Free energy of a spin-2 Heisenberg cluster on an open chain of 5

Quantum spins a, b, c, d, e of size 2 have H = ΣJ S·S′ = a·b + c·d + 2 (b·c + d·e). With ħ and Boltzmann's constant 1, bound F = −T ln Z at T = 8.

Bounds are rounded outwards (lower ones down, upper ones up), and the gaps between them come from the printed numbers.

There are 5⁵ = 3125 states. With X = S(S + 1) = 6, the means mₙ of Hⁿ over them are m₁ = 0, m₂ = ΣJ²XX′/3 = (2×6² + 2×4×6²)/3 = 120 and, with no triangles, m₃ = −ΣJ³XX′/6 = −(2×6² + 2×8×6²)/6 = −108. Exact integer traces give the next ones as 179664/5, −104076, 15106800, −87453324.

Adding angular momenta, a·b ≥ −6, 2 b·c ≥ −12, c·d ≥ −6 and 2 d·e ≥ −12, so H ≥ −36. Parallel spins give the ceiling 24.

Z/3125 is the mean over the spectrum of φ(x) = exp(−(1/8)x), whose derivatives alternate in sign. A Gauss, Radau or Lobatto rule replaces the spectrum by a few weighted nodes with the same first K moments. It fixes none, one or both of those two ends as nodes, and the others are the roots of an orthogonal polynomial. By Hermite's remainder it overestimates Z if it has a node at −36, and otherwise underestimates it.
K = 2: Radau gives (5/59) φ(−36) + (54/59) φ(10/3) ≈ 7.629 + 0.603, so F ≥ −81.242.
   Radau gives (24/29) φ(−5) + (5/29) φ(24) ≈ 1.5461 + 0.0086, so F ≤ −67.907.
K = 3: Lobatto gives 0.037529 φ(−36) + 0.84327 φ(−111/62) + (953/7995) φ(24) ≈ 3.378 + 1.055 + 0.006, so F ≥ −76.301.
   Gauss, from the roots of 10x² + 9x − 1200, gives 0.47948 φ(−11.414) + 0.5205 φ(10.51) ≈ 1.997 + 0.140, so F ≤ −70.452.
K = 4: Radau, from the roots of 4765x² − 22506x − 482485, gives 0.013734 φ(−36) + 0.58189 φ(−7.9744) + 0.4044 φ(12.70) ≈ 1.2363 + 1.5767 + 0.0827, so F ≥ −72.884.
   Radau, from the roots of 1990x² + 19654x − 149485, gives 0.31029 φ(−14.913) + 0.6289 φ(5.037) + 0.06082 φ(24) ≈ 2.0015 + 0.3351 + 0.0030, so F ≤ −71.177.
K = 5: Lobatto, from the roots of x² + 4.4528x − 84.828, gives 0.006626 φ(−36) + 0.409088 φ(−11.7019) + 0.5371 φ(7.249) + 0.04717 φ(24) ≈ 0.5965 + 1.7663 + 0.2170 + 0.0023, so F ≥ −71.967.
   Gauss, from the roots of x³ + 2.74200x² − 296.972x − 221.040, gives 0.177534 φ(−18.3055) + 0.5961 φ(−0.7406) + 0.2264 φ(16.30) ≈ 1.7500 + 0.6539 + 0.0295, so F ≤ −71.491.
K = 6: Radau, from the roots of x³ − 4.0825x² − 264.74x + 469.98, gives 0.0030496 φ(−36) + 0.25847 φ(−15.270) + 0.56406 φ(1.7483) + 0.1744 φ(17.60) ≈ 0.2745 + 1.7433 + 0.4533 + 0.0193, so F ≥ −71.678.
   Radau, from the roots of x³ + 14.2882x² − 182.937x − 1088.37, gives 0.11072 φ(−20.603) + 0.50336 φ(−4.7668) + 0.35465 φ(11.082) + 0.031265 φ(24) ≈ 1.454 + 0.913 + 0.089 + 0.002, so F ≤ −71.572.

Twenty traces took 6 s. Gaps are relative to −T ln 3125 − F, which is 7.22 at the last row's midpoint, and K = 11 is skipped.
K | F ≥ | F ≤ | gap
6 | −71.678 | −71.572 | 1.5%
7 | −71.618 | −71.595 | 0.32%
8 | −71.6051 | −71.6009 | 0.058%
9 | −71.60271 | −71.60200 | 0.0098%
10 | −71.60230 | −71.60218 | 0.0017%
12 | −71.6022241 | −71.6022220 | 2.9×10⁻⁵%
For the lower bound at K = 6, the floor −29.91 from a certified diagonalization gives −71.642.

Lieb's coherent-state bounds put Z/3125 between those of classical spins of lengths S and S + 1. On this tree they are products of sinh(u)/u over bonds, where u is |J|/T times the two lengths. The shorter spins have u = 1/2 (×2), 1 (×2) and the longer ones 9/8 (×2), 9/4 (×2), so −79.38 ≤ F ≤ −67.62.

The susceptibility has χT = tr M²e^(−H/T)/Z, with M = ΣSᶻ. The same rules bound that trace, on the spectrum weighted by M², and it is divided by the opposite bound on Z. The mean of M² over all states is ΣX/3 = 10, that of M²H is (2/9)ΣJXX′ = 48, and higher powers of H give 1352, 72792/5, 426936, 28859352/5. With K = 12:
T | F ≥ | F ≤ | χT ≥ | χT ≤
32 | −259.394 | −259.393 | 8.581 | 8.582
16 | −132.502 | −132.501 | 7.348 | 7.349
8 | −71.603 | −71.602 | 5.472 | 5.473
4 | −44.851 | −44.847 | 3.523 | 3.529
2 | −35.19 | −34.81 | 1.94 | 3.20